H₈⁷⁺ as a regular octagon: a lower bound from the local energy of a combination of Slater functions

An electron moves around these fixed nuclei, with positions (x, y, z) in bohr:
  1: charge 1 at (3.66, 0, 0)
  2: charge 1 at (2.59, 2.59, 0)
  3: charge 1 at (0, 3.66, 0)
  4: charge 1 at (−2.59, 2.59, 0)
  5: charge 1 at (−3.66, 0, 0)
  6: charge 1 at (−2.59, −2.59, 0)
  7: charge 1 at (0, −3.66, 0)
  8: charge 1 at (2.59, −2.59, 0)
E is the ground-state energy. In atomic units, without the constant repulsion between the nuclei, H = −∇²/2 + V, where V is the sum over the nuclei of −(charge)/(distance from the nucleus). Write Δ for ∇².
A variational calculation with many Gaussians gives E ≈ −2.2201 (computed). The task is to prove a lower bound without a basis set.

Terms that are alike share a coefficient, and are written as sums:
  Σ is over all the nuclei
  Σ_K is over the pairs (1, 2), (1, 8), (2, 3), (3, 4), (4, 5), (5, 6), (6, 7) and (7, 8), 2.8 apart
  Σ_L is over the pairs (1, 5), (2, 6), (3, 7) and (4, 8), 7.3 apart
Inside a sum, a is the electron's distance from the first nucleus and b from the second. So |∇a| = 1 and Δa = 2/a, and c = ∇a·∇b is the cosine of the angle between the directions to the two nuclei. Also r² = x² + y² + z².

For a positive function P, which may have cusps but no kink across a surface, the local energy of φ = P is
  W = Hφ/φ = V − ΔP/(2P).
For any state ψ, integration by parts gives ⟨ψ|H − W|ψ⟩ = ∫|∇ψ − ψ∇φ/φ|²/2 ≥ 0, so E ≥ inf W (Barta's inequality). If P is a linear combination of fixed functions, W ≥ a given bound is one linear constraint on the coefficients for each point, so the best bound comes from linear programs, and needs no integrals. Only a few constraints are active. Adding a multiple of f to P changes W at the rate ((V − W)f − Δf/2)/P. The sum of these rates, weighted by the active constraints' Lagrange multipliers, is the rate at which the best bound starts to change, so it gives the coefficient's sign. The exception is an f that outgrows P far away, as a negative coefficient would then make P negative. Limits are for ε → 0⁺. Where W diverges, the constraint is that its leading coefficient is not negative, and the rates are those of that coefficient. The rates use the printed coefficients. Multipliers and optimized values are only computed. The multipliers add up to 1, apart from those where W diverges, and negligible ones are left out. “Proved” means that P > 0 and W ≥ the bound were verified for all configurations by interval arithmetic on boxes, with 1/r as a coordinate far away, and with each pole bounded through its coefficient. Proved bounds are rounded down, and the gaps and their percentages come from the bounds and E as printed.

Far away, W tends to −k²/2 if P falls off as exp(−kr), so the bound can only approach E if k ≤ √(−2E) ≈ 2.11. Start with equal orbitals on all the nuclei, P = Σ(exp(−1.8a)). At a nucleus, W has a pole with coefficient 1.8/P minus the charge. For one nucleus of each kind:
  nucleus 1: P ≈ 1.013, coefficient 0.777
No pole is negative, and E ≥ −3.32 is proved, which leaves a gap of 1.1 to the computed E. W is lowest at (0, 0, 0), 3.7 from nuclei 1, 2, 3, 4, 5, 6, 7 and 8, which is constraint (1).

Each new term comes from a scan of simple ones, with exponents and constants sized from the variational calculation. Every candidate in turn is added, with all the coefficients roughly optimized, and is set aside if that fails or makes them very large. One of the rest is picked by how close its bound comes to the computed E, with a penalty for a long formula. The other candidates shown are sampled afterwards, favouring those that gain, but leaving out any that beat it or nearly tie. Pairs of the candidates shown are tried too, though some may be skipped. A pair is kept only if it looks clearly better than those tried that include the term picked and have no tiny coefficient. The search also tries dropping a term that it added earlier. These tries are reported only when they are adopted.

Round 1. About 50 candidates are tried for a term βf, including these:
  f = z² exp(−1.8√(5 + r²))/(5 + r²), Δf = (2/(5 + r²) − 12.6z²/((5 + r²)√(5 + r²)) − 14z²/(5 + r²)² + 3.24r²z²/(5 + r²)² + 9r²z²/((5 + r²)²√(5 + r²)) + 8r²z²/(5 + r²)³) exp(−1.8√(5 + r²)).
  f = Σ_L(exp(−0.9a − 0.9b)/(a + b)), Δf = Σ_L((−1.8/(a(a + b)) − 1.8/(b(a + b)) + 1.62(1 + c)/(a + b) − 2/(a(a + b)²) − 2/(b(a + b)²) + 3.6(1 + c)/(a + b)² + 4(1 + c)/(a + b)³) exp(−0.9a − 0.9b)).
  f = Σ_K((a + b)² exp(−0.9a − 0.9b)), Δf = Σ_K((4(a + b)/a − 1.8(a + b)²/a + 4(a + b)/b − 1.8(a + b)²/b + 4(1 + c) − 7.2(1 + c)(a + b) + 1.62(1 + c)(a + b)²) exp(−0.9a − 0.9b)). It outgrows P far away, so β ≥ 0.
  f = Σ_L(b² exp(−1.8a) + a² exp(−1.8b)), Δf = Σ_L((6 − 3.6b²/a + 3.24b² − 7.2bc) exp(−1.8a) + (6 − 3.6a²/b + 3.24a² − 7.2ac) exp(−1.8b)). It outgrows P far away, so β ≥ 0.
  f = Σ_K(exp(−1.8b)/(5 + a) + exp(−1.8a)/(5 + b)), Δf = Σ_K((−3.6/(a(5 + b)) + 3.24/(5 + b) − 2/(b(5 + b)²) + 3.6c/(5 + b)² + 2/(5 + b)³) exp(−1.8a) + (−3.6/(b(5 + a)) + 3.24/(5 + a) − 2/(a(5 + a)²) + 3.6c/(5 + a)² + 2/(5 + a)³) exp(−1.8b)).
  f = Σ(a² exp(−1.8a)), Δf = Σ((6 − 10.8a + 3.24a²) exp(−1.8a)). It outgrows P far away, so β ≥ 0.
With all the coefficients optimized again:
  f | rate at (1) | best β | bound
  z² exp(−1.8√(5 + r²))/(5 + r²) | −0.33 | −0.058 | −3.30
  Σ_L(exp(−0.9a − 0.9b)/(a + b)) | 0.12 | 960 | −2.83
  Σ_K((a + b)² exp(−0.9a − 0.9b)) | 46 | 0.42 | −2.54
  Σ_L(b² exp(−1.8a) + a² exp(−1.8b)) | −16 | no gain (meaning under about 1% of what is left to gain)
  Σ_K(exp(−1.8b)/(5 + a) + exp(−1.8a)/(5 + b)) | −0.030 | −2.3 | −3.17
  Σ(a² exp(−1.8a)) | 10 | 0.68 | −2.63
Keep Σ_K((a + b)² exp(−0.9a − 0.9b)), so that P = Σ(exp(−1.8a)) + β Σ_K((a + b)² exp(−0.9a − 0.9b)).
With β = 0.4, E ≥ −2.54 is proved, which leaves a gap of 0.32.
At the optimum, the active constraint is:
  (1) (0.74, 3.19, 0), 0.88 from nucleus 3: multiplier 1

Round 2. About 50 candidates are tried for a term γf, including these:
  f = exp(−3√(5 + r²)), Δf = (9r²/(5 + r²) + 3r²/((5 + r²)√(5 + r²)) − 9/√(5 + r²)) exp(−3√(5 + r²)).
  f = Σ_L(exp(−0.9a − 1.8b) + exp(−1.8a − 0.9b)), Δf = Σ_L((−1.8/a − 3.6/b + 4.05 + 3.24c) exp(−0.9a − 1.8b) + (−3.6/a − 1.8/b + 4.05 + 3.24c) exp(−1.8a − 0.9b)).
  f = Σ_L(exp(−0.9a − 0.9b)), Δf = Σ_L((−1.8/a − 1.8/b + 1.62(1 + c)) exp(−0.9a − 0.9b)).
  f = r² exp(−1.8√(5 + r²)), Δf = (6 + 3.24r⁴/(5 + r²) + 1.8r⁴/((5 + r²)√(5 + r²)) − 12.6r²/√(5 + r²)) exp(−1.8√(5 + r²)).
  f = Σ_K(b exp(−1.8a) + a exp(−1.8b)), Δf = Σ_K((2/b − 3.6b/a + 3.24b − 3.6c) exp(−1.8a) + (2/a − 3.6a/b + 3.24a − 3.6c) exp(−1.8b)).
  f = Σ_K(b² exp(−1.8a) + a² exp(−1.8b)), Δf = Σ_K((6 − 3.6b²/a + 3.24b² − 7.2bc) exp(−1.8a) + (6 − 3.6a²/b + 3.24a² − 7.2ac) exp(−1.8b)).
With all the coefficients optimized again:
  f | rate at (1) | best γ | bound
  exp(−3√(5 + r²)) | −0.000023 | no gain
  Σ_L(exp(−0.9a − 1.8b) + exp(−1.8a − 0.9b)) | 0.00021 | 280 | −2.52
  Σ_L(exp(−0.9a − 0.9b)) | 0.000038 | no gain
  r² exp(−1.8√(5 + r²)) | −0.0028 | −1.3 | −2.53
  Σ_K(b exp(−1.8a) + a exp(−1.8b)) | −0.44 | −0.10 | −2.48
  Σ_K(b² exp(−1.8a) + a² exp(−1.8b)) | −1.2 | −0.031 | −2.49
Keep Σ_K(b exp(−1.8a) + a exp(−1.8b)), so that P = Σ(exp(−1.8a)) + β Σ_K((a + b)² exp(−0.9a − 0.9b)) + γ Σ_K(b exp(−1.8a) + a exp(−1.8b)).
With γ = −0.1 and β = 0.26, E ≥ −2.49 is proved, which leaves a gap of 0.27.

Round 3. About 50 candidates are tried for a term δf, including these:
  f = r² exp(−1.8√(5 + r²)).
  f = Σ_L((a² − b²) exp(−3a) + (b² − a²) exp(−3b)), Δf = Σ_L((−18a + 6b²/a + 9a² − 9b² + 12bc) exp(−3a) + (6a²/b − 18b − 9a² + 12ac + 9b²) exp(−3b)).
  f = Σ(a² exp(−3a)), Δf = Σ((6 − 18a + 9a²) exp(−3a)).
  f = Σ_K((a − b)² exp(−0.9a − 0.9b)), Δf = Σ_K((4(a − b)/a − 1.8(a − b)²/a − 4(a − b)/b − 1.8(a − b)²/b + 4(1 − c) + 1.62(1 + c)(a − b)²) exp(−0.9a − 0.9b)).
  f = Σ_L((a + b) exp(−0.9a − 0.9b)), Δf = Σ_L((2/a − 1.8(a + b)/a + 2/b − 1.8(a + b)/b − 3.6(1 + c) + 1.62(1 + c)(a + b)) exp(−0.9a − 0.9b)).
With all the coefficients optimized again:
  f | best δ | bound
  r² exp(−1.8√(5 + r²)) | −0.16 | −2.434
  Σ_L((a² − b²) exp(−3a) + (b² − a²) exp(−3b)) | −0.0023 | −2.476
  Σ(a² exp(−3a)) | −0.19 | −2.475
  Σ_K((a − b)² exp(−0.9a − 0.9b)) | no gain
  Σ_L((a + b) exp(−0.9a − 0.9b)) | 0.20 | −2.424
Keep Σ_L((a + b) exp(−0.9a − 0.9b)), so that P = Σ(exp(−1.8a)) + β Σ_K((a + b)² exp(−0.9a − 0.9b)) + γ Σ_K(b exp(−1.8a) + a exp(−1.8b)) + δ Σ_L((a + b) exp(−0.9a − 0.9b)).
With δ = 0.2, γ = −0.124 and β = 0.12, E ≥ −2.43 is proved, which leaves a gap of 0.21.
At the optimum, the active constraints are:
  (1) (2.9, 1.2, 0), 1.4 from nuclei 1 and 2: multiplier 0.77
  (2) (3, 2.9, 0), 0.51 from nucleus 2: multiplier 0.22
  (3) (0, 0, 0), 3.7 from nuclei 1, 2, 3, 4, 5, 6, 7 and 8: multiplier 0.01

Round 4. So far k = 1.8. Try other values in P = Σ(exp(−ka)) + β Σ_K((a + b)² exp(−0.5ka − 0.5kb)) + γ Σ_K(b exp(−ka) + a exp(−kb)) + δ Σ_L((a + b) exp(−0.5ka − 0.5kb)), optimizing the coefficients for each:
  k = 1.5: −2.391
  k = 1.6: −2.411
  k = 1.8: −2.425
  k = 1.9: −2.419
  k = 2.1: −2.390
Keep k = 2.1, so that P = Σ(exp(−2.1a)) + β Σ_K((a + b)² exp(−1.05a − 1.05b)) + γ Σ_K(b exp(−2.1a) + a exp(−2.1b)) + δ Σ_L((a + b) exp(−1.05a − 1.05b)).
With δ = 4, γ = −0.12 and β = 0.36, E ≥ −2.391 is proved, which leaves a gap of 0.17.
At the optimum, the active constraints are:
  (1) (3.2, 0.9, 0), 1.0 from nucleus 1: multiplier 0.68
  (2) (2.93, 2.93, 0), 0.48 from nucleus 2: multiplier 0.17
  (3) (0, 0, 5.1), 6.3 from nuclei 1, 2, 3, 4, 5, 6, 7 and 8: multiplier 0.15

Round 5. About 45 candidates are tried for a term ηf, including these:
  f = Σ_L(ab exp(−1.5a − 1.5b)), Δf = Σ_L((2a/b + 2b/a − 6a − 6b + 2c + 4.5ab − 3ac − 3bc + 4.5abc) exp(−1.5a − 1.5b)).
  f = Σ_K((a² − b²) exp(−3a) + (b² − a²) exp(−3b)), Δf = Σ_K((−18a + 6b²/a + 9a² − 9b² + 12bc) exp(−3a) + (6a²/b − 18b − 9a² + 12ac + 9b²) exp(−3b)).
  f = Σ(a² exp(−2.1a)), Δf = Σ((6 − 12.6a + 4.41a²) exp(−2.1a)).
  f = Σ_K(ab exp(−1.5a − 1.5b)), Δf = Σ_K((2a/b + 2b/a − 6a − 6b + 2c + 4.5ab − 3ac − 3bc + 4.5abc) exp(−1.5a − 1.5b)).
  f = r² exp(−2.1√(5 + r²)), Δf = (6 + 4.41r⁴/(5 + r²) + 2.1r⁴/((5 + r²)√(5 + r²)) − 14.7r²/√(5 + r²)) exp(−2.1√(5 + r²)).
  f = Σ_L(exp(−0.42a − 1.68b) + exp(−1.68a − 0.42b)), Δf = Σ_L((−0.84/a − 3.36/b + 0.1764(17 + 8c)) exp(−0.42a − 1.68b) + (−3.36/a − 0.84/b + 0.1764(17 + 8c)) exp(−1.68a − 0.42b)).
With all the coefficients optimized again:
  f | rates at (1), (2), (3) | weighted sum | best η | bound
  Σ_L(ab exp(−1.5a − 1.5b)) | −0.00013, −0.000093, −0.00068 | −0.00021 | −10 | −2.388
  Σ_K((a² − b²) exp(−3a) + (b² − a²) exp(−3b)) | 5.6, −17, 0.00032 | 0.92 | no gain
  Σ(a² exp(−2.1a)) | 0.29, −0.95, −0.078 | 0.024 | 0.20 | −2.388
  Σ_K(ab exp(−1.5a − 1.5b)) | 0.10, −0.011, −0.0031 | 0.066 | 3.0 | −2.342
  r² exp(−2.1√(5 + r²)) | −0.0036, −0.0041, 0.055 | 0.0051 | no gain
  Σ_L(exp(−0.42a − 1.68b) + exp(−1.68a − 0.42b)) | −0.0028, 0.0071, −0.0034 | −0.0012 | no gain
Keep Σ_K(ab exp(−1.5a − 1.5b)), so that P = Σ(exp(−2.1a)) + β Σ_K((a + b)² exp(−1.05a − 1.05b)) + γ Σ_K(b exp(−2.1a) + a exp(−2.1b)) + δ Σ_L((a + b) exp(−1.05a − 1.05b)) + η Σ_K(ab exp(−1.5a − 1.5b)).
With η = 3, δ = 20, γ = −0.08 and β = 0.21, E ≥ −2.346 is proved, which leaves a gap of 0.13.
At the optimum, the active constraints are:
  (1) (0, 0, 10.2), 11 from nuclei 1, 2, 3, 4, 5, 6, 7 and 8: multiplier 0.92
  (2) (3.45, 0.57, 0), 0.61 from nucleus 1: multiplier 0.04
  (3) (3.5, 3.5, 0), 1.3 from nucleus 2: multiplier 0.04

Round 6. About 40 candidates are tried for a term ζf, including these:
  f = r² exp(−2.1√(5 + r²)).
  f = Σ_L((a + b)² exp(−1.05a − 1.05b)), Δf = Σ_L((4(a + b)/a − 2.1(a + b)²/a + 4(a + b)/b − 2.1(a + b)²/b + 4(1 + c) − 8.4(1 + c)(a + b) + 2.205(1 + c)(a + b)²) exp(−1.05a − 1.05b)).
  f = Σ_L(b² exp(−2.1a) + a² exp(−2.1b)), Δf = Σ_L((6 − 4.2b²/a + 4.41b² − 8.4bc) exp(−2.1a) + (6 − 4.2a²/b + 4.41a² − 8.4ac) exp(−2.1b)).
  f = Σ_L((a − b) exp(−2.1a) + (b − a) exp(−2.1b)), Δf = Σ_L((2/a − 4.2(a − b)/a − 2/b + 4.2(c − 1) + 4.41(a − b)) exp(−2.1a) + (−2/a + 2/b − 4.2(b − a)/b + 4.2(c − 1) + 4.41(b − a)) exp(−2.1b)).
  f = Σ_L((a² − b²) exp(−3a) + (b² − a²) exp(−3b)).
With all the coefficients optimized again:
  f | rates at (1), (2), (3) | weighted sum | best ζ | bound
  r² exp(−2.1√(5 + r²)) | 0.0075, −0.0049, −0.0010 | 0.0067 | 2.5 | −2.324
  Σ_L((a + b)² exp(−1.05a − 1.05b)) | 0.12, −0.028, −0.014 | 0.11 | 0.55 | −2.310
  Σ_L(b² exp(−2.1a) + a² exp(−2.1b)) | −0.050, 1.2, 6.4 | 0.26 | 0.0071 | −2.340
  Σ_L((a − b) exp(−2.1a) + (b − a) exp(−2.1b)) | 0.0015, −0.35, 0.77 | 0.018 | no gain
  Σ_L((a² − b²) exp(−3a) + (b² − a²) exp(−3b)) | 0.0000027, 14, 15 | 1.2 | 0.0034 | −2.340
Keep Σ_L((a + b)² exp(−1.05a − 1.05b)), so that P = Σ(exp(−2.1a)) + β Σ_K((a + b)² exp(−1.05a − 1.05b)) + γ Σ_K(b exp(−2.1a) + a exp(−2.1b)) + δ Σ_L((a + b) exp(−1.05a − 1.05b)) + η Σ_K(ab exp(−1.5a − 1.5b)) + ζ Σ_L((a + b)² exp(−1.05a − 1.05b)).
With ζ = 0.5, η = 2, δ = 4, γ = −0.1 and β = 0.234, E ≥ −2.313 is proved, which leaves a gap of 0.093.
At the optimum, the active constraints are:
  (1) (3.42, 0.57, 0), 0.62 from nucleus 1: multiplier 0.45
  (2) (3.22, 3.22, 0), 0.89 from nucleus 2: multiplier 0.25
  (3) (0, 2.14, 1.09), 1.9 from nucleus 3: multiplier 0.24
  (4) (2, 0.1, 0.3), 1.7 from nucleus 1: multiplier 0.06

Round 7. The term Σ_L((a + b) exp(−1.05a − 1.05b)) now adds little, as the others alone can reach −2.313.
Drop it, so that P = Σ(exp(−2.1a)) + β Σ_K((a + b)² exp(−1.05a − 1.05b)) + γ Σ_K(b exp(−2.1a) + a exp(−2.1b)) + η Σ_K(ab exp(−1.5a − 1.5b)) + ζ Σ_L((a + b)² exp(−1.05a − 1.05b)).
With ζ = 1.1, η = 2, γ = −0.1 and β = 0.23, E ≥ −2.316 is proved, which leaves a gap of 0.096.
At the optimum, the active constraints are:
  (1) (3.41, 0.56, 0), 0.61 from nucleus 1: multiplier 0.44
  (2) (0, 2.06, 0), 1.6 from nucleus 3: multiplier 0.3
  (3) (3.24, 3.24, 0), 0.92 from nucleus 2: multiplier 0.26

Round 8. About 40 candidates are tried for a term δf, including these:
  f = Σ(exp(−3a)), Δf = Σ((9 − 6/a) exp(−3a)).
  f = Σ_L((a + b) exp(−1.05a − 1.05b)), Δf = Σ_L((2/a − 2.1(a + b)/a + 2/b − 2.1(a + b)/b − 4.2(1 + c) + 2.205(1 + c)(a + b)) exp(−1.05a − 1.05b)).
  f = r² exp(−2.1√(2 + r²)), Δf = (6 + 4.41r⁴/(2 + r²) + 2.1r⁴/((2 + r²)√(2 + r²)) − 14.7r²/√(2 + r²)) exp(−2.1√(2 + r²)).
  f = Σ_K(ab exp(−3a − 3b)), Δf = Σ_K((2a/b + 2b/a − 6a(2 + c) − 6b(2 + c) + 2c + 18ab(1 + c)) exp(−3a − 3b)).
  f = Σ_K((a − b) exp(−2.1a) + (b − a) exp(−2.1b)), Δf = Σ_K((2/a − 4.2(a − b)/a − 2/b + 4.2(c − 1) + 4.41(a − b)) exp(−2.1a) + (−2/a + 2/b − 4.2(b − a)/b + 4.2(c − 1) + 4.41(b − a)) exp(−2.1b)).
  f = r² exp(−2.1√(5 + r²)).
  f = Σ(exp(−2.1a)/(5 + a)), Δf = Σ((−4.2/(a(5 + a)) + 4.41/(5 + a) − 2/(a(5 + a)²) + 4.2/(5 + a)² + 2/(5 + a)³) exp(−2.1a)).
With all the coefficients optimized again:
  f | rates at (1), (2), (3) | weighted sum | best δ | bound
  Σ(exp(−3a)) | −0.24, −0.11, −0.46 | −0.26 | −0.11 | −2.286
  Σ_L((a + b) exp(−1.05a − 1.05b)) | −0.00360, 0.0107, −0.00373 | 0.00066 | 4.6 | −2.310
  r² exp(−2.1√(2 + r²)) | −0.016, 0.033, −0.0045 | 0.0017 | no gain
  Σ_K(ab exp(−3a − 3b)) | 0.0023, −0.00052, −0.00059 | 0.00070 | 18 | −2.307
  Σ_K((a − b) exp(−2.1a) + (b − a) exp(−2.1b)) | 0.86, 0.83, 0.19 | 0.68 | 0.072 | −2.278
  r² exp(−2.1√(5 + r²)) | −0.00618, 0.0134, −0.00193 | 0.00080 | no gain
  Σ(exp(−2.1a)/(5 + a)) | 0.013, −0.035, −0.033 | −0.013 | −1.9 | −2.281
Keep Σ_K((a − b) exp(−2.1a) + (b − a) exp(−2.1b)), so that P = Σ(exp(−2.1a)) + β Σ_K((a + b)² exp(−1.05a − 1.05b)) + γ Σ_K(b exp(−2.1a) + a exp(−2.1b)) + η Σ_K(ab exp(−1.5a − 1.5b)) + ζ Σ_L((a + b)² exp(−1.05a − 1.05b)) + δ Σ_K((a − b) exp(−2.1a) + (b − a) exp(−2.1b)).
With δ = 0.07, ζ = 2, η = 1.7, γ = −0.038 and β = 0.2, E ≥ −2.28 is proved, which leaves a gap of 0.060.

In all, P = Σ(exp(−2.1a)) + 0.2 Σ_K((a + b)² exp(−1.05a − 1.05b)) − 0.038 Σ_K(b exp(−2.1a) + a exp(−2.1b)) + 1.7 Σ_K(ab exp(−1.5a − 1.5b)) + 2 Σ_L((a + b)² exp(−1.05a − 1.05b)) + 0.07 Σ_K((a − b) exp(−2.1a) + (b − a) exp(−2.1b))
gives E ≥ −2.28. The gap is 2.7% of the binding energy, −E.